Zero-point energy of ²⁴Mg²⁸Si⁻ from local energies

The ⁴Σ⁻ state of ²⁴Mg²⁸Si⁻, not rotating and with electron spin ignored, is modelled in cm⁻¹ on the whole line by

H = −2.559 d²/dx² + V, V = 5650y² + 100y³ + 200y⁴, y = 1 − e⁻ˣ < 1.

Here x = 1.4(r − 2.705) for a bond length r in Å, and the reduced mass 12.914 u gives the kinetic coefficient K = 2.559. V was fitted to CCSD(T)/def2-TZVPPD energies from 2.36 to 3.38 Å (rms error 3 cm⁻¹ about its unrounded minimum) and made to keep a single well outside that range; the rounded numbers define H.

Enclose the lowest eigenvalue E₀, and test the spectroscopic formulas for ²⁴Mg²⁸Si⁻ against it. All claims are about this model, not about experiment.

Bounds, including any figure marked "at least", are rounded outwards (lower ones down, upper ones up). Slacks and percentages come from the printed numbers.

Expanding, V = 5650(x² − 0.9823x³ + 0.5922x⁴ + …). Perturbation theory then gives levels Y₀₀ + ωₑ(v + ½) − ωₑxₑ(v + ½)², with ωₑ = 2√(2.559·5650) = 240.485758, ωₑxₑ = 2.356689 and Dunham's constant Y₀₀ = 0.028132.

A Morse curve D(y − η)² has levels (2v + 1)√(KD)(1 − η) − K(v + ½)². With D = 5642.8 and η = −0.00012, V minus that curve is about −8.126×10⁻⁵ − 1.354y + 7.2y² + 100y³ + 200y⁴, which is at least −0.037 (lowest at y = 0.046). So

E₀ ≥ √(2.559·5642.8)·1.00012 − 2.559/4 − 0.037 ≥ 119.50.

For A = d/dx + W(y), H = K A†A + U with U = V − KW² + K(1 − y)dW/dy, so E₀ ≥ min U. A linear W repeats the Morse comparison. A term wy² in W would cancel the 100y³ at w ≈ 0.416, and keeps U bounded below for |w| < √(200/2.559) = 8.84. Take

W = −0.49117 + 47y + 0.414y²,
U ≈ 119.6556 − 0.005169y − 3.909y² + 0.414y³ + 199.6y⁴.

U has minima 119.6366 at y = −0.099 and 119.6364 at y = 0.099, so E₀ ≥ 119.636. That removes 75% of the Morse bound's slack. It is still 0.045 under the best upper bound below, 119.6813197. In an uncertified grid solution the discarded K⟨A†A⟩ accounts for 5.1×10⁻⁵ cm⁻¹, and the rest is the mean of U above the bound.

From above, take φ = exp(−46.51x − 47e⁻ˣ). Integrating by parts, 94⟨yⁿ⁺¹⟩ = (0.98 − n)⟨yⁿ⟩ + n⟨yⁿ⁻¹⟩, so ⟨y⟩ = 0.01043, ⟨y²⟩ = 0.010636080, ⟨y³⟩ = 0.00010641 and ⟨y⁴⟩ = 0.00033716. The kinetic energy is 2.559·46.51/2, and

E₀ ≤ ⟨H⟩ ≈ 59.509545 + 60.093850 + 0.010641 + 0.067433, at most 119.68147.

The local energy Hφ/φ ≈ 119.659 − 2.405y − 2.831y² + 100y³ + 200y⁴ has variance σ² = 0.076787. Also V ≥ 5650(y + 0.0003)² − 0.3, which puts E₁ above 354.7. Temple's inequality, E₀ ≥ ⟨H⟩ − σ²/(E₁ − ⟨H⟩), then lowers ⟨H⟩ by 0.076787/(354.7 − 119.68147) ≈ 0.000327, to E₀ ≥ 119.68114.

Now multiply φ by a polynomial F(y). Any positive ψ gives Barta's bound E₀ ≥ min Hψ/ψ, which is the factorization with W = −ψ′/ψ; a linear program chooses F for it. Temple's bound uses the F of lowest energy (Ritz's). Each slack is the distance below 119.6813197, relative to the anharmonic shift |E₀ − ωₑ/2| = 0.562.

degree ≤ | Barta | slack | Temple | slack | Ritz (upper) | time
0 | 118.84 | 150% | 119.68114 | 0.032% | 119.68147 | 200 ms
2 | 119.52 | 29% | 119.68112 | 0.036% | 119.68143 | 400 ms
4 | 119.615 | 12% | 119.6813152 | 0.00080% | 119.6813207 | 400 ms
6 | 119.6793 | 0.36% | 119.6813196 | 1.8×10⁻⁵% | 119.6813197 | 700 ms
8 | 119.681276 | 0.0078% | 119.6813196 | 1.8×10⁻⁵% | 119.6813197 | 1.4 s

Barta's certificate for degree ≤ 6 is F = 1 + 0.001543y − 0.00406y² − 0.13571y³ − 0.3118y⁴ − 0.229y⁵. Its local energy dips to 119.67943 at y = −0.207, 119.67939 at y = −0.014 and 119.67940 at y = 0.156, while φ has an rms width of 0.10 in y. Sturm's theorem shows that neither F nor (H − 119.6793)(Fφ)/φ has a root with y ≤ 1.

Barta's bound passes Temple's for φ alone at degree 8. For ²⁴Mg²⁸Si⁻ the best enclosure is 119.6813196 ≤ E₀ ≤ 119.6813197 cm⁻¹. Hence ωₑ/2 = 120.243 is too high by at least 0.56, ωₑ/2 − ωₑxₑ/4 = 119.6537 is too low by at least 0.027 and ωₑ/2 − ωₑxₑ/4 + Y₀₀ = 119.681839 is too high by at least 0.00051.

Gaps and ratios use the printed bounds unless stated. Intermediate decimals and uncertified values are each rounded from full precision. The final lower bound is the table's at degree 6, and the worked certificates are lower rungs.